3-state Potts model on the Kekulé-distorted honeycomb lattice, with J₁, J₂, J₃ and J₄

The infinite Kekulé-distorted honeycomb lattice has sites (0,−2), (2,−2), (−2,0), (2,0), (−2,2), (0,2), repeated with periods (7,0) and (0,7), with metric R² = x² + xy + y². Each site has one of 3 colours s, and H = Σ J δ(sᵢ, sⱼ), counting each pair once, with couplings labelled by symmetry class.

class | R² | example | pairs per site
1 | 4 | (2,0) to (0,2) | 1
2 | 9 | (2,0) to (5,0) | 1/2
3 | 12 | (−2,0) to (0,2) | 1
4 | 16 | (−2,0) to (2,0) | 1/2

Bound the ground-state energy per site, E₀, for (J₁, J₂, J₃, J₄) = (−5, −1, 2, 2), (6, −3, 1, 3) and (5, 2, 2, 3).

With spatial averages P = ⟨δ(sᵢ, sⱼ)⟩, the energy per site is E = J₁P₁ + (1/2)J₂P₂ + J₃P₃ + (1/2)J₄P₄. An inequality that holds in every state of a small cluster can be averaged over all the cluster's symmetry images. That makes it a linear constraint on these moments in any configuration, periodic or not. Below, a, b, c, … are the values on a cluster's sites, in order, and brackets give the classes of their pairs. Each step adds a constraint that the last optimum violates, and minimizes E again. The steps were picked from a wider search, with the final certificate known.

For (−5, −1, 2, 2), E = −5P₁ − (1/2)P₂ + 2P₃ + P₄. Term by term, E ≥ −11/2 at the moments (P₁, P₂, P₃, P₄) = (1, 1, 0, 0).
On the triangle a (2,0), b (−2,2), c (0,2) [ac, bc in class 1; ab in 3], weights 1, 1, −1 give ⟨Σ N²⟩ = 3 − 4P₁ + 2P₃ ≥ 1, or L₁ = 1 − 2P₁ + P₃ ≥ 0. Here N is the total weight of the sites of one colour, and 3 integers with a given sum have the least Σ N² when as equal as possible. It was −1 at the last optimum; now linear programming gives E ≥ −7/2 at (1, 1, 1, 0).
On the right triangle a (−2,0), b (2,0), c (0,2) [bc in 1; ac in 3; ab in 4], weights 1, 1, −1 give ⟨Σ N²⟩ = 3 − 2P₁ − 2P₃ + 2P₄ ≥ 1, or L₂ = 1 − P₁ − P₃ + P₄ ≥ 0. It was −1; now E ≥ −19/6 at (2/3, 1, 1/3, 0).
The certificate is E + 19/6 = (7/3)L₁ + (1/3)L₂ + (1/2)(1 − P₂) + (2/3)P₄, in which no term is negative. From above, a search of periodic cells suggests colour 1 at (2,0), (5,0), (−2,2), (0,2), (5,2), (7,2), (−5,5), (0,5), (2,5), (7,5), (−5,7), (−2,7); otherwise colour 2, with periods (14,0), (0,14) (24-site cell). Per cell 16 of 24, 12 of 12, 8 of 24 and 0 of 12 pairs are alike, which matches the optimum, so E₀ = −19/6.
Relative to the ordering energy (a uniformly random configuration’s energy minus this one’s), −5/6 + 19/6 = 7/3, the gap went 100%, 14%, 0, and dropping one constraint reopens it to 100% (L₁) or 14% (L₂). For general couplings the multipliers are (J₃ − J₁)/3 on L₁, (−J₁ − 2J₃)/3 on L₂, −J₂/2 on (1 − P₂) and (2J₁ + 4J₃ + 3J₄)/6 on P₄. Varying J₂ alone, the proof holds for J₂ ≤ 0. Above 0 the structure is beaten by colour 1 where x − y ≡ 3, 5 mod 7; otherwise colour 2 (6-site cell), with moments (2/3, 0, 1/3, 0).

For (6, −3, 1, 3), E = 6P₁ − (3/2)P₂ + P₃ + (3/2)P₄. With L₁ and L₂, E ≥ −3/2 at (0, 1, 0, 0).
On the rectangle a (0,−2), b (−2,0), c (2,0), d (0,2) [ab, cd in 1; ac, bd in 3; ad, bc in 4], unit weights give ⟨Σ N²⟩ = 4 + 4P₁ + 4P₃ + 4P₄ ≥ 4+1+1, or L₃ = −1 + 2P₁ + 2P₃ + 2P₄ ≥ 0. It was −1; now E ≥ −1 at (0, 1, 1/2, 0).
On a (0,−2), b (−2,0), c (2,0), d (−2,2), e (0,2), with [ab] for δ(a, b), add these lines, whose means follow the arrows:
  2([ab] + [bd] + [ce] + [de]) → 8P₁
  2[be] + [ac] + [ad] + [cd] → 5P₃
  2([ae] + [bc]) → 4P₄
Over 3⁵ states the least sum is 3, so L₄ = −3 + 8P₁ + 5P₃ + 4P₄ ≥ 0. It was −1/2; now E ≥ −9/10 at (0, 1, 3/5, 0).
On the regular hexagon a (0,−2), b (2,−2), c (−2,0), d (2,0), e (−2,2), f (0,2), add:
  2([ab] + [ac] + [bd] + [ce] + [df] + [ef]) → 12P₁
  [ad] + [ae] + [bc] + [bf] + [cf] + [de] → 6P₃
  2([af] + [be] + [cd]) → 6P₄
Over 3⁶ states the least sum is 4, so L₅ = −2 + 6P₁ + 3P₃ + 3P₄ ≥ 0. It was −1/5; now E ≥ −5/6 at (0, 1, 2/3, 0).
The certificate is E + 5/6 = (1/3)L₅ + 4P₁ + (3/2)(1 − P₂) + (1/2)P₄. Take colour 1 where x − y ≡ 2, 5, 11, 17, 18, 24 mod 28; colour 2 for 3, 4, 10, 16, 19, 25; otherwise colour 3 (24-site cell). Per cell 0 of 24, 12 of 12, 16 of 24 and 0 of 12 pairs are alike, which matches the optimum, so E₀ = −5/6.
Relative to the ordering energy, 7/3 + 5/6 = 19/6, the gap went 21%, 5.3%, 2.1%, 0, and dropping one constraint reopens it to 2.1% (L₅). The simpler choice of colour 1 where 2x + y ≡ 2, 5 mod 14; colour 2 for 9, 12; otherwise colour 3 (12-site cell) has moments (0, 1, 1/3, 1/3), so the certificate's nonzero term is P₄ = 1/3, and it lies (1/2)·(1/3) = 1/6 above the lower bound.

For (5, 2, 2, 3), E = 5P₁ + P₂ + 2P₃ + (3/2)P₄. With L₁ to L₅, E ≥ 9/8 at (0, 0, 0, 3/4).
On a (−2,0), b (2,0), c (−2,2), d (0,2) [ac, bd, cd in 1; ad, bc in 3; ab in 4], unit weights give ⟨Σ N²⟩ = 4 + 6P₁ + 4P₃ + 2P₄ ≥ 4+1+1, or L₆ = −1 + 3P₁ + 2P₃ + P₄ ≥ 0. It was −1/4; now E ≥ 7/6 at (0, 0, 1/3, 1/3).
The certificate is E − 7/6 = (1/3)L₄ + (1/6)L₆ + (11/6)P₁ + P₂. Take colour 1 where 2x − y ≡ 1, 2, 4, 11 mod 14; colour 2 for 3, 10, 12, 13; otherwise colour 3 (12-site cell). Per cell 0 of 12, 0 of 6, 4 of 12 and 2 of 6 pairs are alike, which matches the optimum, so E₀ = 7/6.
Relative to the ordering energy, 19/6 − 7/6 = 2, the gap went 2.1%, 0, and dropping one constraint reopens it to 2.1% (L₆). Dropping just L₄ costs nothing. As P₃ = 1/3 − (1/3)L₄ + (4/3)L₆ − (4/3)P₁, any configuration within ε of E₀ has 1/3 − ε ≤ P₃ ≤ 1/3 + 8ε.

The searches whose results were kept took 0.1 s, with candidate clusters and inequalities already listed.